Three bosons on a ring with a barrier

Three bosons (ħ = m = 1) move in the continuum on a ring of circumference 10, with −5 ≤ x ≤ 5, in the potential v(x) = 0.5χ[−0.25, 0.25], where χ is 1 on its interval and 0 elsewhere. They have the Rydberg-dressed repulsion w(r) = 0.5/[1 + r⁶] along the chord r = (10/π)|sin(πΔx/10)|. E is the lowest level without flux. What does a flux Φ of half a quantum do?

Bounds, including those on one-particle levels, are rounded outwards (lower ones down, upper ones up). Tabulated gaps come from the printed numbers.

The lowest one-particle levels are:
Φ | orbital | free wavenumber | energy to first order in v | certified at least
0 | 1 | 0 | 0 + 0.0250 | 0.0178
0 | 2, 3 | ±(1/5)π | 0.1974 + 0.0250 ± 0.0246 | 0.1977, 0.2443
0 | 4, 5 | ±(2/5)π | 0.7896 + 0.0250 ± 0.0234 | 0.7911, 0.8385
½ | 1, 2 | ±(1/10)π | 0.0493 + 0.0250 ± 0.0249 | 0.0494, 0.0899
Dropping w gives E ≥ 3 × 0.0178 = 0.0534.

A preliminary trial state gives E ≤ 0.29. Bazley's inequality w ≥ P[P(w + c)⁻¹P]⁻¹P − c holds for any projection P and shift c > 0. If P keeps the orbital products with energy under the cutoff 0.29 + 3c, all others stay at or above 0.29, and a finite matrix gives the bound. Projected singly, the pairs in the orbitals (1,1,1), even or odd under exchange, would trade means for harmonic means:
pair | number | ⟨w⟩ | 1/⟨1/(w + 0.1)⟩ − 0.1
(1,1) even | 3 | 0.115 | 0.036
First order is about 0.0534 + 3 × 0.115 ≈ 0.398. The cutoff 0.59 keeps six states and gives 0.208. The best trial state's main configurations in the first eight orbitals have these uncertified weights.
orbitals | energy | in that matrix's lowest state | in the best trial state
(1,1,1) | 3 × 0.0178 = 0.0534 | 0.9294 | 0.8581
(1,2,2) | 0.0178 + 2 × 0.1977 = 0.4132 | 0.0363 | 0.0617
(1,3,3) | 0.0178 + 2 × 0.2443 = 0.5064 | 0.0191 | 0.0352
(1,1,3) | 2 × 0.0178 + 0.2443 = 0.2799 | 0.0152 | 0.0308
(2,3,4) | 0.1977 + 0.2443 + 0.7911 = 1.2331 | left out | 0.0038
(1,4,4) | 0.0178 + 2 × 0.7911 = 1.6000 | left out | 0.0029
(1,5,5) | 0.0178 + 2 × 0.8385 = 1.6948 | left out | 0.0024
all others | – | under 0.0005 | 0.0051

Rayleigh–Ritz gives upper bounds, and gaps are relative to w's effect, 0.236.
c | cutoff | states | lower | upper | gap | time
0.1 | 0.59 | 6 | 0.20 | 0.31 | 47% | 30 ms
0.3 | 1.19 | 17 | 0.252 | 0.309 | 24% | 30 ms
1 | 3.29 | 61 | 0.2857 | 0.2903 | 1.9% | 30 ms
2 | 6.29 | 158 | 0.28860 | 0.28921 | 0.26% | 40 ms
5 | 15.29 | 568 | 0.28899 | 0.28913 | 0.059% | 0.14 s
10 | 30.29 | 1506 | 0.289084 | 0.289096 | 0.0051% | 1.2 s
So 0.289084 ≤ E ≤ 0.289096. Even without w, the enclosures of the orbital energies would leave a gap of 3.6×10⁻⁶. The trial state has ⟨Σw⟩ ≈ 0.171 and largest natural occupations 2.758, 0.132, 0.091, 0.010.

The same method encloses the other state.
state | bound without w | main orbitals and weight | lower | upper | minus E
lowest level at Φ = ½ | 0.1482 | (1,1,1), 45% | 0.4198799 | 0.4198889 | [0.1307839, 0.1308049]
The flux raises the ground state by between 0.1307839 and 0.1308049.

Other repulsions give:
w | ground state at Φ = 0 | at Φ = ½ | shift
0.05/[1 + r⁶] | [0.08610, 0.08612] | [0.19217, 0.19219] | [0.10605, 0.10609]
0.125/[1 + r⁶] | [0.12953, 0.12955] | [0.24737, 0.24739] | [0.11782, 0.11786]
0.25/[1 + r⁶] | [0.19120, 0.19126] | [0.31823, 0.31829] | [0.12697, 0.12709]
0.75/[1 + r⁶] | [0.36487, 0.36510] | [0.49485, 0.49508] | [0.12975, 0.13021]